Contact forces on a line: energy bounds for AAAABBB with masses 3 : 2

Particles on a continuous line, at zero total momentum, have H = Σpᵢ²/2mᵢ − Σgᵢⱼ δ(xᵢ − xⱼ), with ħ = 1, masses m_A = 3 and m_B = 2, and couplings g_AA = 1, g_AB = 1 and g_BB = 1. Like particles are bosons. Bound the bottom E of the spectrum of AAAABBB, and test its stability.

Bounds given as decimals are rounded outwards (lower ones down, upper ones up), and decimal values of ε down. Percentages come from the printed numbers.

Pairs. If the kinetic energy is shared out as Σaᵢⱼpᵢⱼ², with pᵢⱼ conjugate to xᵢ − xⱼ, each attractive pair contributes at least −g²/4a. With μ the reduced mass, the naive a = 1/(12μ) drops the pairs' overall motion, and Hall and Post's a = (mᵢ + mⱼ)/(2μΣm) does not. Their optimized version also mixes spectators' momenta into each pᵢⱼ (particles are numbered alphabetically). Percentages are gaps to the best upper bound, relative to its size.
The attractive pairs AA, AB and BB get a = (1/18, 5/72, 1/12) and E ≥ 6 × (−9/2) + 12 × (−18/5) + 3 × (−3) = −396/5 (125%), or a = (1/9, 25/216, 1/9) and E ≥ 6 × (−9/4) + 12 × (−54/25) + 3 × (−9/4) ≥ −46.17 (31%). With p₁₂ = (p₁ − p₂)/2, p₁₅ = (p₁ − p₅)/2 + (1/12)(p₂ + p₃ + p₄ + p₆ + p₇) and p₅₆ = (p₅ − p₆)/2, the shares can be a = (0.10582, 0.11681, 0.12132), rounded down, and E ≥ −46.04 (31%).

Orderings. Cut space into the orderings of the particles, and split each contact's g into shares y and y′ for the two orderings that meet there. In one ordering, give the particles numbers u that step up by y from left to right. Completing the squares |∂ᵢΨ + 2mᵢuᵢΨ|², with Σmu shifted to 0, absorbs those shares and leaves the energy ε = −2[Σmu² − (Σmu)²/Σm], so E ≥ min ε. One choice is y = g/2. Another is Barta's, 2mᵢuᵢ = −∂ᵢ ln ψ for ψ = exp(−Σκᵢⱼ|xᵢ − xⱼ|) with κ = μg, and then ε is ψ's local energy. Mirror images are counted together.
Here κ = 3/2 (AA), 6/5 (AB) and 1 (BB).
ordering | ε for y = g/2 | 2mu from ψ | its ε
AAAABBB | −34 | −81/10, −51/10, −21/10, 9/10, 14/5, 24/5, 34/5 | −1771/50
AAABABB | −1253/36 | −81/10, −51/10, −21/10, 2/5, 33/10, 24/5, 34/5 | −1759/50
AAABBAB | −329/9 | −81/10, −51/10, −21/10, 2/5, 12/5, 57/10, 34/5 | −1723/50
AAABBBA | −157/4 | −81/10, −51/10, −21/10, 2/5, 12/5, 22/5, 81/10 | −1663/50
AABAABB | −311/9 | −81/10, −51/10, −2, 3/10, 33/10, 24/5, 34/5 | −1771/50
AABABAB | −145/4 | −81/10, −51/10, −2, 3/10, 12/5, 57/10, 34/5 | −347/10
AABABBA | −350/9 | −81/10, −51/10, −2, 3/10, 12/5, 22/5, 81/10 | −67/2
AABBAAB | −332/9 | −81/10, −51/10, −2, 0, 27/10, 57/10, 34/5 | −1723/50
AABBABA | −1421/36 | −81/10, −51/10, −2, 0, 27/10, 22/5, 81/10 | −1663/50
AABBBAA | −41 | −81/10, −51/10, −2, 0, 2, 51/10, 81/10 | −1627/50
ABAAABB | −133/4 | −81/10, −22/5, −27/10, 3/10, 33/10, 24/5, 34/5 | −1807/50
ABAABAB | −314/9 | −81/10, −22/5, −27/10, 3/10, 12/5, 57/10, 34/5 | −1771/50
ABAABBA | −1349/36 | −81/10, −22/5, −27/10, 3/10, 12/5, 22/5, 81/10 | −1711/50
ABABAAB | −1277/36 | −81/10, −22/5, −27/10, 0, 27/10, 57/10, 34/5 | −1759/50
ABABABA | −38 | −81/10, −22/5, −27/10, 0, 27/10, 22/5, 81/10 | −1699/50
ABBAAAB | −35 | −81/10, −22/5, −12/5, −3/10, 27/10, 57/10, 34/5 | −1771/50
BAAAABB | −278/9 | −34/5, −57/10, −27/10, 3/10, 33/10, 24/5, 34/5 | −1867/50
BAAABAB | −1169/36 | −34/5, −57/10, −27/10, 3/10, 12/5, 57/10, 34/5 | −1831/50
BAABAAB | −33 | −34/5, −57/10, −27/10, 0, 27/10, 57/10, 34/5 | −1819/50
Halving is limited by AABBBAA, where u = (0, 1/2, 1, 3/2, 2, 5/2, 3) and E ≥ −2[61 − 27²/18] = −41 (17%). Barta's choice is limited by BAAAABB, and gives E ≥ −1867/50 (6.3%).

Best shares. Maximizing min ε, with y + y′ ≥ g at each contact, is a convex problem, whose solution is rounded here. The last column compares its multipliers with the orderings' probabilities in the best one-term trial state shown below, each rounded so that they add up to 1.
ordering | y | ε | probability
AAAABBB | 0.5, 0.5, 0.5, 0.54, 0.5, 0.5 | −35.14 | 0.063 / 0.062
AAABABB | 0.5, 0.5, 0.472, 0.46, 0.606, 0.5 | −35.14 | 0.060 / 0.060
AAABBAB | 0.5, 0.5, 0.471, 0.5, 0.394, 0.672 | −35.17 | 0.054 / 0.055
AAABBBA | 0.5, 0.5, 0.469, 0.5, 0.5, 0.328 | −35.15 | 0.042 / 0.046
AABAABB | 0.5, 0.403, 0.528, 0.5, 0.605, 0.5 | −35.13 | 0.061 / 0.060
AABABAB | 0.5, 0.402, 0.529, 0.538, 0.395, 0.671 | −35.16 | 0.055 / 0.056
AABABBA | 0.5, 0.4, 0.531, 0.535, 0.5, 0.329 | −35.12 | 0.043 / 0.047
AABBAAB | 0.5, 0.401, 0.5, 0.462, 0.5, 0.671 | −35.14 | 0.053 / 0.055
AABBABA | 0.5, 0.4, 0.5, 0.465, 0.602, 0.329 | −35.17 | 0.042 / 0.046
AABBBAA | 0.5, 0.398, 0.5, 0.5, 0.398, 0.5 | −35.13 | 0.019 / 0.022
ABAAABB | 0.334, 0.597, 0.5, 0.5, 0.604, 0.5 | −35.14 | 0.066 / 0.063
ABAABAB | 0.333, 0.598, 0.5, 0.536, 0.396, 0.67 | −35.15 | 0.059 / 0.059
ABAABBA | 0.332, 0.6, 0.5, 0.534, 0.5, 0.33 | −35.16 | 0.046 / 0.049
ABABAAB | 0.332, 0.599, 0.468, 0.464, 0.5, 0.669 | −35.15 | 0.058 / 0.058
ABABABA | 0.331, 0.6, 0.466, 0.466, 0.6, 0.331 | −35.12 | 0.023 / 0.024
ABBAAAB | 0.332, 0.5, 0.532, 0.5, 0.5, 0.668 | −35.15 | 0.059 / 0.059
BAAAABB | 0.666, 0.5, 0.5, 0.5, 0.603, 0.5 | −35.16 | 0.084 / 0.075
BAAABAB | 0.667, 0.5, 0.5, 0.534, 0.397, 0.668 | −35.12 | 0.076 / 0.070
BAABAAB | 0.668, 0.5, 0.466, 0.466, 0.5, 0.668 | −35.17 | 0.037 / 0.034
So E ≥ −35.17, and with six decimals in y, E ≥ −35.1410 (0.029%, 0.2 s).

Upper bounds. The state exp(−Σ c × gap between neighbours) is continuous if each rate c depends only on the two groups that the gap separates, and an ordering then has weight Π1/c, as does its mirror image.
Barta's ψ has c = 81/10 (A|AAABBB), 34/5 (B|AAAABB), 66/5 (AA|AABBB), 25/2 (AB|AAABB), 58/5 (BB|AAAAB), 153/10 (AAA|ABBB), 76/5 (AAB|AABB), 149/10 (ABB|AAAB) and 72/5 (BBB|AAAA), and the weighted mean of its ε gives E ≤ −35.10. A sum of six such terms gives −35.1309 (4.7 s).

Result. The same method bounds the fragments, whose energies are the break-up thresholds. For the whole cluster, −35.1410 ≤ E ≤ −35.1309. The thresholds obey E(AAAABB) ≥ −22.8306, E(AAABBB) ≥ −21.3193, E(AAAAB) + E(BB) ≥ −14.2836 and E(AAABB) + E(AB) ≥ −13.2819, and the rest are no lower than the last, so AAAABBB is stable by at least 12.